Proving the ground-state spin of a seven-site cluster with 10 bonds as a hopping varies

The seven sites have one orbital each, and the 10 bonds are 1–2–3–4–5, 6–7, 1–6, 1–7, 2–6, 2–7 and 3–5. The Hamiltonian is H = −t Σ hᵢⱼ + Σ εᵢnᵢ + U Σ nᵢ↑nᵢ↓, where hᵢⱼ = Σσ (c†ᵢσ cⱼσ + h.c.) hops along a bond. Here t = 1 and U = 8, so energies are in units of t. The site energy εᵢ is −2 on site 3, and 0 elsewhere.

Let H(λ) be this Hamiltonian with the hopping on 1–6, 1–7 and 6–7 multiplied by λ. E(S) is the finite model's lowest energy with seven electrons and total spin S. Which spin is lowest at each point of 0.2 ≤ λ ≤ 0.8?

Lower bounds are rounded down, intervals where the spin is proved are rounded inwards, and those that contain a crossing outwards. Percentages come from the printed intervals.

Values on a grid prove nothing in between, but each E is a minimum of functions linear in λ, and so is concave. It therefore lies above the chord through any two lower bounds, between their points, and below the straight line ⟨H(λ)⟩ of any one trial state, whose slope is that state's hopping energy on the scaled bonds per unit λ. The lower bounds below come from verified Cholesky factorizations (the numbers of multiplets are 784 for S = 1/2 and 392 for S = 3/2; 1.1 s in all), and the lines from the lowest state at each point, rounded upwards.

λ | E(1/2) ≥ | line above E(1/2) | E(3/2) ≥ | line above E(3/2) | other spins ≥
0.2 | −3.8599 | −3.8577 − 0.0101λ | −3.9607 | −3.9585 − 0.0105λ | −3.2676
0.5 | −3.9132 | −3.5821 − 0.6619λ | −3.9680 | −3.9488 − 0.0382λ | −3.2714
0.58 | −3.9703 | −3.5266 − 0.7647λ | −3.9713 | −3.9446 − 0.0458λ | −3.2736
0.8 | −4.1690 | −3.3369 − 1.04λ | −3.9838 | −3.9295 − 0.0676λ | −3.2822

The lines above E(3/2) from λ = 0.2 and 0.5 meet at λ ≈ 0.350, at a height of −3.9622. The nearest rival chord, under E(1/2), is at −3.8866 there and clears both ends too, so S = 3/2 on that whole interval. The points were chosen one at a time, each near the middle of a long stretch that was still open. Using every interval's chords and the lines from its two ends, they decide this much:

point added | proved | share of the range left open
0.2 and 0.8 | S = 3/2 on (0.2, 0.399); S = 1/2 on (0.616, 0.8) | 36%
0.5 | S = 3/2 on (0.2, 0.567); S = 1/2 on (0.591, 0.8) | 4.0%
0.58 | S = 3/2 on (0.2, 0.581); S = 1/2 on (0.5817, 0.8) | 0.12%

The quartet and the doublet cross somewhere in 0.5810 ≤ λ ≤ 0.5817. At λ = 0.58 their lines' slopes are −0.0458 and −0.7647, so raising λ favours the doublet.